Be³⁺ in a harmonic well, m = 1, odd in z: finding a lower bound with a short, complete proof

An electron moves at distance r from a charge 4 fixed at the origin, and at distance ρ from the z axis. A harmonic trap centred on the origin has frequency 2 along z and 0 across. E is the lowest level with angular momentum 1 about the z axis that is odd in z. In atomic units
  H = −∇²/2 + V, with V = 2z² − 4/r.
A large variational calculation gives a computed E, which guides the searches but is not used in the proofs. The task is to prove a lower bound without a basis set, and to find an upper bound.

The configurations are 0 ≤ ρ ≤ r, and V = −4/r + 2r² − 2ρ². The lowest state is unique and has no nodes beyond those that its symmetry forces, so it is χ times a function of r and ρ, where χ = (x + iy)z. As ∇²χ = 0, ∇²(χf) = χΔf, where Δf = ∇²f + 2∇χ·∇f/χ. Then
  |∇r|² = 1, |∇ρ|² = 1, ∇r·∇ρ = ρ/r, Δr = 6/r, Δρ = 3/ρ.

The local energy of φ = χ exp(−S) is
  W = Hφ/φ = V + ΔS/2 − |∇S|²/2.
For any state ψ of this form, integration by parts gives ⟨ψ|H − W|ψ⟩ = ∫|∇ψ − ψ∇φ/φ|²/2 ≥ 0, so E ≥ inf W (Barta's inequality). Here S must be finite inside the region. It may have cusps, but no kink across a surface, which would add a delta function to W. To be checked by hand, the proof must be short, so allow at most 15 terms in the numerator of W minus a constant, as one fraction in r and ρ. Limits are for ε → 0⁺. Proved bounds are rounded outwards, the window comes from the printed bounds, and its percentage is rounded up.

A beam search adds simple terms to S one at a time, within that limit, with constants sized from the variational calculation. At each step it keeps up to three forms of S, judged by their gap to the computed E and the length of the numerator, and in all it tries about 50. The steps below retrace the start of the winning form, and show in hindsight that all but the last fall short of the final bound. Each new term is compared with others that are picked afterwards, from those that do clearly worse, or from the best few of those that are too long for the search.

Start with S = αr, for which
  W = (3α − 4)/r − α²/2 + 2r² − 2ρ².
A search over simple configurations finds a few that bound inf W from above.
  At r = ε, ρ = ε (at the origin, perpendicular to the axis), εW tends to C₁ = 3α − 4, which must not be negative.
  At r = 1/ε, ρ = 1/ε (far away, perpendicular to the axis), W tends to W₁ = −α²/2.
So inf W ≤ W₁ + C₁/2 = −α²/2 + 3α/2 − 2 = −7/8 − (2α − 3)²/8. Whatever the coefficients, that is at most −0.8.

Some candidates for a term βf, with all the coefficients optimized (computed):
  f | terms in the numerator | best β | inf W
  ρ⁴/r³ | 9 | −0.41 | −0.84
  r² − ρ² | 6 | 0.59 | 0.66
  r(r² − ρ²)/(1 + r) | 16 | 0.92 | 0.94
  ρ²/(3 + ρ) | 18 | −1.9 | −0.20
  ρ⁶/r⁵ | 9 | −0.39 | −0.83
The winning form has f = r² − ρ², for which Δf = 6, so that S = αr + β(r² − ρ²) and
  W = (3α − 4)/r + 3β + 2r² − 2(β² + 1)ρ² − (α + 2βr)²/2 + 2βρ²(α + 2βr)/r.
A search over simple configurations finds a few that bound inf W from above.
  At r = 1/ε, ρ = 1/ε (far away, perpendicular to the axis), W tends to W₁ = 3β − α²/2.
  At r = 1, ρ = 0.5 (at 30° to the axis), W is W₂ = −α²/2 − 3αβ/2 − 3β²/2 + 3α + 3β − 5/2.
So inf W ≤ W₁/4 + 3W₂/4 = −α²/2 − 9αβ/8 − 9β²/8 + 9α/4 + 3β − 15/8 = 43/56 − (8α + 9β − 18)²/128 − (21β − 10)²/896. Whatever the coefficients, that is at most 0.77.

Some candidates for a term γf, with all the coefficients optimized (computed):
  f | terms in the numerator | best γ | inf W
  ln(2 + r²) | 14 | 0.34 | 0.75
  r²/(3 + r) | 14 | −0.44 | 0.72
  ρ²/(5 + ρ²) | 22 | 0.95 | 1.04
  ρ³/r² | 13 | no gain (meaning under about 1% of what is left to gain)
  ρ | 8 | 0.54 | 1.03
Another candidate within the limit, ln(2 + ρ²), does better at this step. But the winning form has f = ρ, for which Δf = 3/ρ, so that S = αr + β(r² − ρ²) + γρ.
The winning form has one more term, ρ²/r, which raises inf W to about 1.065 (computed). But no short proof is found beyond this step, so stop here.
This step's optimum has α ≈ 1.06, β ≈ 0.793 and γ ≈ 0.539. To leave room to round the coefficients, aim for E ≥ 1. The best bound proved along the way is E ≥ 1.05, with S = 31r/25 + 39(r² − ρ²)/50 + ρ/5 + 4ρ²/(25r), but its proof is not short enough to check by hand.

Round the coefficients to fractions one at a time, optimizing the rest again. Repeat with larger denominators, and keep the shortest proof found. With S = 16r/15 + 4(r² − ρ²)/5 + 8ρ/15,
  ∂S/∂r = 16/15 + 8r/5
  ∂S/∂ρ = 8/15 − 8ρ/5
  ΔS = 32/(5r) + 8/(5ρ) + 24/5
Multiply W − 1 by D = 225rρ, which is positive, one part at a time:
  D(V − 1) = −900ρ − 225rρ + 450r³ρ − 450rρ³
  DΔS/2 = 180r + 720ρ + 540rρ
  D|∇S|²/2 = 32rρ(2 + 3r)² − 64ρ²(2 + 3r)(3ρ − 1) + 32rρ(3ρ − 1)²
    = 160rρ + 128ρ² + 384r²ρ − 384ρ³ + 288r³ρ − 288rρ³
  N = D(W − 1) = 180r − 180ρ + 155rρ − 128ρ² − 384r²ρ + 384ρ³ + 162r³ρ − 162rρ³
Put r = ρ + v, with ρ ≥ 0 and v ≥ 0. Then
  N = 180v + 27ρ² + 155ρv − 768ρ²v − 384ρv² + 324ρ³v + 486ρ²v² + 162ρv³
    Its terms come closest to cancelling near v = 0.35, ρ = 1.1, so try simple squares, including some that are small there, and choose among them by linear programming:
    = 21ρv(4 − 3ρ − 2v)² + 27v(1 − ρ)²(6 + 5ρ) + 2ρ(1 − 3v)²(13ρ + 4v) + 18v + ρ² + 6ρv³
In the final forms, every term is a product of squares and of factors that are nonnegative in the allowed ranges, so W ≥ 1 everywhere, and E ≥ 1.

For an upper bound, try ψ = χP exp(−S), with S = αr and P a polynomial. With the parameters optimized (computed), a constant polynomial gives 1.687. Add up to three more terms, one at a time, for as long as each closes at least 5% of the gap to the computed E and leaves the working short.
For the first of them, eight candidates are tried. The best, and a few of those that do clearly worse, would give:
  r²: 1.550
  r³: 1.548
  r² − ρ²: 1.416
  ρ²: 1.350
Keep ρ².
The other seven are tried for the next term, and are listed in the same way:
  r⁴: 1.286
  rρ²: 1.327
  ρ⁴: 1.332
  r: 1.331
  r²: 1.347
Keep r⁴.
The other six are tried for the next term, and are listed in the same way:
  r: 1.274
  r²: 1.281
  ρ⁴: 1.278
  r³: 1.286
  r² − ρ²: 1.281
Keep r.

Take S = 19r/6 and P = 6 + 18ρ² − r⁴ + 8r. By the variational principle E ≤ ⟨WP² + |∇P|²/2⟩/⟨P²⟩, where ⟨X⟩ is the mean of X with weight |χ|² exp(−2S). Here
  W = V + ΔS/2 − |∇S|²/2 = 11/(2r) − 361/72 + 2r² − 2ρ²
  P² = 36 + 96r + 64r² + 216ρ² + 288rρ² − 12r⁴ + 324ρ⁴ − 16r⁵ − 36r⁴ρ² + r⁸
  |∇P|²/2 = 32 + 288ρ²/r + 648ρ² − 32r³ − 144r²ρ² + 8r⁶
Averaged over directions with weight |χ|², ρ² → 4r²/7, ρ⁴ → 8r⁴/21 and ρ⁶ → 64r⁶/231. The radial integral has the weight r⁶, with r from 0 to ∞. Every integrand is then a polynomial times an exponential, and ∫rⁿ exp(−kr) = n!/kⁿ⁺¹.
With the exact means, ⟨P²⟩ ≈ 827.00 and ⟨WP² + |∇P|²/2⟩ ≈ 1055.8, which proves E ≤ 1.277.

Together, 1 ≤ E ≤ 1.277, a window of 0.277. The continuum for this symmetry starts at 3, so the state is bound, and the window is at most 17% of its binding energy.